Building the Kantorovich potential of three electrons on 7 sites of a square lattice

A finite lattice model has three electrons, at most two per site. The sites are A (0,0), B (1,0), C (0,1), D (1,1), E (0,2), F (1,2), G (0,3):

  A B
  C D
  E F
  G

The Coulomb pair energy 60/r is rounded to w = 60, 42, 30, 27, 20, 19 at squared distances r² = 1, 2, 4, 5, 9, 10. A pair on one site has w = 90. The mean occupations are ρ = A 0.2, B 0.2, C 0.8, D 0.7, E 0.5, F 0.5, G 0.1. A plan is a mixture of configurations (lists of occupied sites) with these means, and V is the least mean repulsion of any plan. No quantum state with these occupations has less.

The pair energies are
   A  B  C  D  E  F  G
A 90 60 60 42 30 27 20
B    90 42 60 27 30 19
C       90 60 60 42 30
D          90 42 60 27
E             90 60 60
F                90 42
G                   90

Given any potential u on the sites, call a configuration's repulsion minus its sum of u its net energy. If c is the lowest of the 77 net energies, averaging gives V ≥ c + Σ u_i ρ_i. Start from the potential of ρ less the one unit of charge nearest the site (its own first), rounded: u = A 72, B 70, C 104, D 104, E 95, F 91, G 55. The lowest is ADE, with c = 114 − 72 − 104 − 95 = −157, so V ≥ −157 + 282.9 = 125.9.

If every lowest configuration has at most k electrons in a set S, but ρ(S) > k, raising u on S by δ gains δ(ρ(S) − k), until a fuller configuration ties. Each step scans many sets for an S with a large gain. It lists the configurations that are lowest, then one that ties with them soonest and its present net energy.
1. S = CDEF has ρ = 2.5 but gets 2 from ADE. CDE has 3 there, at 162 − 104 − 104 − 95 = −141, so δ = 16. Now u = (72, 70, 120, 120, 111, 107, 55), c = −189, V ≥ 133.9.
2. S = FG has ρ = 0.6 but gets none from ADE, CDE. CDF has 1 there, at 162 − 120 − 120 − 107 = −185, so δ = 4. Now u = (72, 70, 120, 120, 111, 111, 59), c = −189, V ≥ 136.3.
3. S = EFG has ρ = 1.1 but gets 1 from ADE, CDE, CDF. CEF has 2 there, at 162 − 120 − 111 − 111 = −180, so δ = 9. Now u = (72, 70, 120, 120, 120, 120, 68), c = −198, V ≥ 137.2.
4. S = BG has ρ = 0.3 but gets none from ADE, CDE, CDF, CEF, DEF. BCF has 1 there, at 114 − 70 − 120 − 120 = −196, so δ = 2. Now u = (72, 72, 120, 120, 120, 120, 70), c = −198, V ≥ 137.8.
5. S = G has ρ = 0.1 but gets none from ADE, BCF, CDE, CDF, CEF, DEF. CFG has 1 there, at 114 − 120 − 120 − 70 = −196, so δ = 2. Now u = (72, 72, 120, 120, 120, 120, 72), c = −198, V ≥ 138.

The lowest configurations can now be mixed into ρ, and such a plan attains the bound:
probability | configuration | repulsion | sum of u
0.3 | CDE | 60 + 60 + 42 = 162 | 360
0.2 | ADE | 42 + 30 + 42 = 114 | 312
0.2 | BCF | 42 + 30 + 42 = 114 | 312
0.2 | CDF | 60 + 42 + 60 = 162 | 360
0.1 | CFG | 42 + 30 + 42 = 114 | 312
Hence V = 0.3·162 + 0.2·114 + 0.2·114 + 0.2·162 + 0.1·114 = 138, which is 119.07 below the mean field, ½Σ_ij w_ij ρ_i ρ_j = 257.07. Relative to that 119.07, the gap was 10% initially, 3.4% after step 1, 0.67% after step 3 and 0.17% after step 4.